The magnetization curve of the spin-(½, 3/2) Heisenberg comb

Each cell n ∈ ℤ has spins aₙ and bₙ of lengths ½ and 3/2 (ħ = 1), and

H = H₀ − h Sᶻ_total, with H₀ = Σₙ [aₙ·aₙ₊₁ + 0.25 aₙ·bₙ].

Bound M, the ground state's Sᶻ per cell, for h ≥ 0.

Bounds on energies, M and h are rounded outwards (lower ones down, upper ones up). Widths come from the printed bounds.

Let e(h) be the ground-state energy per cell. At h = 1.8, the translates of

K = 0.5 a₁·a₂ + 0.5 a₂·a₃ + 0.125 a₁·b₁ + 0.125 a₂·b₂ − 0.5 aᶻ₁ − 1.05 aᶻ₂ − 0.25 aᶻ₃ − 0.9 bᶻ₁ − 0.9 bᶻ₂

add up to H. The lowest sectors of K begin at −2.412 for total Sᶻ = 3/2 (20 states), −3.245 for 5/2 (12), −3.3654 for 7/2 (5) and −3.1625 for 9/2 (1). So e(1.8) ≥ −3.366.

Below, L ≤ e comes in the same way from clusters of up to seven spins, with the best added operator that cancels between translates. These are separate certificates, which are not printed, and L(1.8) = −3.313 improves on the bound from K. A matrix-product state with ⟨H₀⟩ ≤ ε and magnetization m (both rounded safely) gives e ≤ U = ε − hm, rounded up. Reversing all spins shows that M ≥ 0 for h > 0. A ground state at h is a trial state at h′, so (h′ − h)M ≤ U(h) − L(h′), and the best h′ on each side gives the last column. A cluster certificate proves M = 2 for h > 2.396.

h | ε | m | U | L | proved M
0 | −0.5968 | 0 | −0.5968 | −0.615 | within ±1.11
0.2 | −0.5083 | 1.3528 | −0.7788 | −0.817 | 0.81 to 1.55
0.4 | −0.4759 | 1.4723 | −1.0648 | −1.116 | 1.23 to 1.58
0.6 | −0.4577 | 1.5094 | −1.3633 | −1.416 | 1.36 to 1.61
0.8 | −0.4372 | 1.5386 | −1.668 | −1.716 | 1.41 to 1.64
1 | −0.4114 | 1.5673 | −1.9787 | −2.017 | 1.45 to 1.67
1.2 | −0.3787 | 1.597 | −2.2951 | −2.328 | 1.47 to 1.70
1.4 | −0.3372 | 1.6289 | −2.6176 | −2.647 | 1.50 to 1.74
1.6 | −0.2843 | 1.6641 | −2.9468 | −2.975 | 1.54 to 1.77
1.8 | −0.2154 | 1.7046 | −3.2836 | −3.313 | 1.59 to 1.80
2 | −0.1219 | 1.7537 | −3.6293 | −3.662 | 1.63 to 1.84
2.2 | 0.0194 | 1.8208 | −3.9863 | −4.012 | 1.68 to 1.89
2.4 | 0.4375 | 2 | −4.3625 | −4.3625 | 2

The trial magnetization rises at every step of this grid until it saturates.

At h = 1.2, the rows 0.2 and 1.8 give (−0.817 + 2.2951)/1 ≤ M ≤ (−2.2951 + 3.313)/0.6. That interval depends on the cluster (a run of sites in the order a₁, b₁, a₂, …) as follows. The row a₁…a₃ beats the −3.366 of K on the same cluster, because K has only simple weights and no other added operator.

best of up to three clusters of each length, by the sum of both L | L(0.2) | L(1.8) | M(1.2) | width, as a part of saturation | time
a₁b₁a₂ | −1.07 | −3.462 | 1.22 to 1.95 | 37% | 0.06 s
a₁…b₂ | −1.061 | −3.461 | 1.23 to 1.95 | 36% | 0.1 s
a₁…a₃ | −0.829 | −3.362 | 1.46 to 1.78 | 16% | 0.2 s
a₁…b₃ | −0.823 | −3.362 | 1.47 to 1.78 | 16% | 0.9 s
first table (up to 7 spins) | −0.817 | −3.313 | 1.47 to 1.70 | 12% | 5 s

The rounded table can't prove an exactly flat plateau, but it limits how wide one can be. A state of magnetization M has ⟨H₀⟩ ≥ L + hM for every row of the first table. To be a ground state it must lie at or below every trial energy, which is possible only between the fields listed here for chosen values of M.

M | ⟨H₀⟩ ≥ | lowest h | highest h
0 | −0.615 | 0 | (−0.5083 + 0.615)/1.3528 ≤ 0.08
1 | −0.615 | 0 | (−0.4759 + 0.615)/(1.4723 − 1) ≤ 0.30